The second electron miniband of a CdZnSe/ZnSe superlattice with ten layers in 26.5 nm

At zero in-plane momentum, an electron's envelope u(z) has H = −(d/dz) p (d/dz) + V, with p = (38.1/m) meV nm² for a relative mass m. These model layers repeat without end:

layer | material | d (nm) | V (meV) | m
1 | ZnSe | 1.5 | 250 | 0.16
2 | Cd0.3Zn0.7Se | 3.5 | 0 | 0.14
3 | ZnSe | 1.5 | 250 | 0.16
4 | Cd0.3Zn0.7Se | 3.5 | 0 | 0.14
5 | ZnSe | 1.5 | 250 | 0.16
6 | Cd0.3Zn0.7Se | 5 | 0 | 0.14
7 | ZnSe | 0.8 | 250 | 0.16
8 | Cd0.15Zn0.85Se | 5 | 120 | 0.15
9 | ZnSe | 1.2 | 250 | 0.16
10 | Cd0.3Zn0.7Se | 3 | 0 | 0.14

Enclose miniband 2 for all Bloch vectors, in meV.

All bounds are rounded outwards (lower ones down, upper ones up). Widths, gaps and percentages come from the printed bounds.

A free (Neumann) cut lets u jump, so it can only lower the levels. A hard (Dirichlet) one forces u = 0, and can only raise them. Neither leaves any dependence on the Bloch vector. Cutting all ten interfaces leaves boxes with levels V + p(jπ/d)², from j = 0 if free and j = 1 if hard. Here p ≈ 238.13, 272.14, 238.13, 272.14, 238.13, 272.14, 238.13, 254.0, 238.13, 272.14 and pπ²/d² ≈ 1045, 219.3, 1045, 219.3, 1045, 107.4, 3672, 100.3, 1632, 298.4. Rounded outwards, the free levels start 0, 0, 0 and the hard ones 108, 220, 220.

Cutting through the middles of layers 1, 3, 5, 7 and 9 leaves five wells.

between layers | lowest free levels ≥ | lowest hard levels ≤
1 and 3 | 56.33, 233.22 | 110.16, 441.56
3 and 5 | 56.33, 233.22 | 110.16, 441.56
5 and 7 | 31.93, 147.47 | 70.97, 284.26
7 and 9 | 137.97 | 189.29
9 and 1 | 61.94 | 143.47

Sorted, these put miniband 2 in [56.33, 110.16] and miniband 3 above 56.33, which doesn't separate them.

Each level is certified by a count. A layer's solution with end values u and w gives ⟨H − E⟩ = a(u² + w²) − 2buw, where q = √(|E − V|/p), a = pq cot qd and b = pq/sin qd (hyperbolic if E < V). Adding these forms gives an exact Schur complement, a cyclic matrix in which neighbouring interfaces couple by −b (the last by +b if u is antiperiodic). So the levels below E number Σ ⌊qd/π⌋, over layers with E > V, plus that matrix's negative pivots (Wittrick–Williams).

By Floquet theory the bottom of miniband 2 is the second antiperiodic level. At E = 64.37, with p and q unrounded in the later columns:

layer | E − V | q | qd | a | b
1 | −185.63 | 0.8829 | 1.324 | 242.2547 | 120.3504
2 | 64.37 | 0.4863 | 1.702 | −17.4931 | 133.5060
3 | −185.63 | 0.8829 | 1.324 | 242.2547 | 120.3504
4 | 64.37 | 0.4863 | 1.702 | −17.4931 | 133.5060
5 | −185.63 | 0.8829 | 1.324 | 242.2547 | 120.3504
6 | 64.37 | 0.4863 | 2.432 | −154.0247 | 203.0799
7 | −185.63 | 0.8829 | 0.706 | 345.5856 | 274.2741
8 | −55.63 | 0.4680 | 2.340 | 121.0966 | 23.1164
9 | −185.63 | 0.8829 | 1.060 | 267.6669 | 165.6576
10 | 64.37 | 0.4863 | 1.459 | 14.8546 | 133.1859

From the interface before layer 1, the diagonal is 257.1093, 224.7616, 224.7616, 224.7616, 224.7616, 88.2300, 191.5609, 466.6822, 388.7635, 282.5215 and the corner entry 133.1859. These rounded entries have pivots 257, 168, 119, 103, 51.7, −192, 406, 282, 387, 0.31, of the same signs as the exact ones, so the count is 0 + 1 = 1 and the bottom is above 64.37.

The top of miniband 2 is the second periodic level. At E = 64.6:

layer | E − V | q | qd | a | b
1 | −185.4 | 0.8824 | 1.324 | 242.161 | 120.390
2 | 64.6 | 0.4872 | 1.705 | −17.934 | 133.799
3 | −185.4 | 0.8824 | 1.324 | 242.161 | 120.390
4 | 64.6 | 0.4872 | 1.705 | −17.934 | 133.799
5 | −185.4 | 0.8824 | 1.324 | 242.161 | 120.390
6 | 64.6 | 0.4872 | 2.436 | −155.661 | 204.477
7 | −185.4 | 0.8824 | 0.706 | 345.528 | 274.301
8 | −55.4 | 0.4670 | 2.335 | 120.868 | 23.183
9 | −185.4 | 0.8824 | 1.059 | 267.587 | 165.693
10 | 64.6 | 0.4872 | 1.462 | 14.532 | 133.385

From the interface before layer 1, the diagonal is 256.693, 224.227, 224.227, 224.227, 224.227, 86.500, 189.867, 466.396, 388.455, 282.119 and the corner entry −133.385. These rounded entries have pivots 257, 168, 118, 101, 46.8, −223, 377, 267, 386, −0.43, of the same signs as the exact ones, so the count is 0 + 2 = 2 and the top is below 64.6.

Bisecting on the same count gives the levels for each choice of cut:

cut at | bottom ≥ | top ≤ | excess over the last row's width | time
every interface | 0 | 220 | 9.9×10⁴% | –
every barrier | 56.33 | 110.16 | 2.4×10⁴% | 0.6 s
middle of layer 1 only | 60.8 | 71.9 | 4923% | 0.2 s on average
middle of layer 2 only | 63.5 | 79.5 | 7140% | –
middle of layer 3 only | 61.6 | 76.6 | 6687% | –
middle of layer 4 only | 59.76 | 69.66 | 4380% | –
middle of layer 5 only | 58.72 | 65.71 | 3063% | –
middle of layer 6 only | 47.6 | 81.4 | 1.5×10⁴% | –
middle of layer 7 only | 63.73 | 66.68 | 1235% | –
middle of layer 8 only | 64.374 | 64.595 | none to these digits | –
middle of layer 9 only | 61.31 | 65.71 | 1891% | –
middle of layer 10 only | 61.95 | 67.53 | 2425% | –
no cut | 64.374 | 64.595 | – | 0.1 s

The free cut in layer 5 loses about 5.7 at the bottom. Adding γu² just after it and subtracting γu² just before it changes nothing in the uncut crystal, but makes the bound 63.509 at γ = −210, 64.373 at γ = −410 and 58.796 at γ = −830 meV nm. These γ are chosen from the uncut crystal's edge state, as about half, once and twice its p(du/dz)/u ≈ −413 there.

With no cut, the bottom is also at most 64.375 and the top at least 64.594, so the width lies in [0.219, 0.221]. Miniband 1 ends in [46.478, 46.479], so the gap below lies in [17.895, 17.897]. Miniband 3 starts in [83.239, 83.240], so the gap above lies in [18.644, 18.646].